Jaynes–Cummings–Hubbard model on the triangular lattice at filling 2

Each site of the infinite triangular lattice holds any number of photons a, and one two-level atom with lowering operator σ, so that n = a†a + σ†σ counts excitations. A site has 6 neighbours.
H = −Σ_⟨ij⟩ K_ij + Σ u_i, with K_ij = a_i†a_j + h.c. and u = −60(a†σ + σ†a).
Bound e, the lowest energy per site at mean density ⟨n⟩ = 2.

Bounds and percentage ranges are rounded outwards (lower ends down, upper ends up). Gaps and other percentages come from the printed numbers.

Anderson's bound writes H as a sum of overlapping cluster Hamiltonians h, each at least its lowest level. A chemical potential handles the density: replacing u by v = u + 27n shifts e by 54. Each h conserves N = Σ n, so small N can be diagonalized (levels at or near the minimum are rounded down, to certified floors). For the tail of large N, h is bounded by a sum of one-site floors, since ±K_ij ≤ n_i + n_j, and a tangent to the lower polariton, −60√n, gives u ≥ −247/4 − (3600/247)n.
A bond has h = −K₁₂ + (1/6)(v₁ + v₂). For N = 0…7 the lowest levels are 0, −6.012, −11.242, −12.257, −12.6149, −12.508, −12.07, −11.38. For whole n the floor is (529/494)n − 247/24 ≥ n − 247/24 on each end, so h ≥ N − 247/12, which is at least −12.5834 from N = 8 on. So e ≥ −54 + 3 × (−12.6149) ≥ −91.845.

Trial states bound e from above. The best Gutzwiller product of one-site states that was found has probabilities P(0), P(1), … ≈ 0.004, 0.289, 0.461, 0.201, 0.040, 0.005, <0.001, … with |⟨a⟩| = 1.15 and |⟨σ⟩| = 0.41. From its unrounded amplitudes, on-site energy −82.8142 and hopping −7.8886 give e ≤ −90.702. Products of clusters of 2 sites, holding 1/6 of the bonds, give −90.713. Those of 3 sites, holding 1/3 of the bonds, give −90.726.

In the table, a cluster's bonds first have equal weights within a class, each with its share of its ends. Then each u, n and bond gets its own weight. The chemical potential is optimized for every entry. Sectors up to the listed N are certified one by one, on symmetric states, which hold the lowest level by Perron–Frobenius. Gaps from the reweighted bounds to −90.726 are relative to T = 7.90, the size of the hopping energy in the cluster product.
clusters | sites | N ≤ | states in the largest sector | e ≥ (equal) | e ≥ (reweighted) | gap | seconds
bonds | 2 | 18 | 37 | −91.845 | −91.845 | 14% | 0.05
pairs of adjacent bonds | 3 | 16 | 529 | −91.441 | −91.429 | 8.9% | 0.7
triangles | 3 | 13 | 126 | −91.415 | −91.415 | 8.7% | 0.1
two triangles on one bond | 4 | 25 | 11076 | −91.232 | −91.226 | 6.3% | 6

Once averaged over the lattice's symmetries, a state has the same ⟨n⟩, ⟨u⟩ and ⟨K⟩ throughout each class, and reweighting exploits that. The optimum of the equally weighted two triangles on one bond has these uncertified averages:
part | averages | its best share of the class's u or K
α: 2 sites of degree 2 | ⟨n⟩ = 2.00, ⟨u⟩ = −83.134 | 0.30
β: 2 sites of degree 3 | ⟨n⟩ = 2.00, ⟨u⟩ = −83.037 | 0.70
4 bonds α–β | ⟨K⟩ = 2.72 | 0.69
1 bond β–β | ⟨K⟩ = 2.72 | 0.31
After reweighting, ⟨u⟩ = −83.068 on sites and ⟨K⟩ = 2.72 on bonds. Leaving the weights of n, of u or of the bonds unoptimized gives −91.232, −91.232 or −91.230. With all weights free, also making equivalent sites agree on every P(n) up to n = 5 gives −91.224. At the reweighted optimum (−91.226) the 4-site cluster has N = 8, and P(n) ≈ 0.004, 0.259, 0.502, 0.207, 0.027, 0.001, <0.001, … on a site of degree 3, against 0.004, 0.287, 0.464, 0.201, 0.040, 0.004, <0.001, … in the cluster product. Thus −91.224 ≤ e ≤ −90.726, and the Gutzwiller bound is too high by 0.30% to 6.7% of T.

With the hopping scaled by s, using reweighted triangles:
s | e ≥ | Gutzwiller e ≤
1/4 | −85.680 | −85.293
1/2 | −87.428 | −86.912
3/4 | −89.382 | −88.762
5/4 | −93.497 | −92.700
3/2 | −95.616 | −94.740
2 | −99.939 | −98.926
As e is concave in s, the true hopping energy at s = 1 is at least (−99.939 + 90.726)/1 = −9.213 and at most (−90.726 + 85.68)/0.75 = −6.728.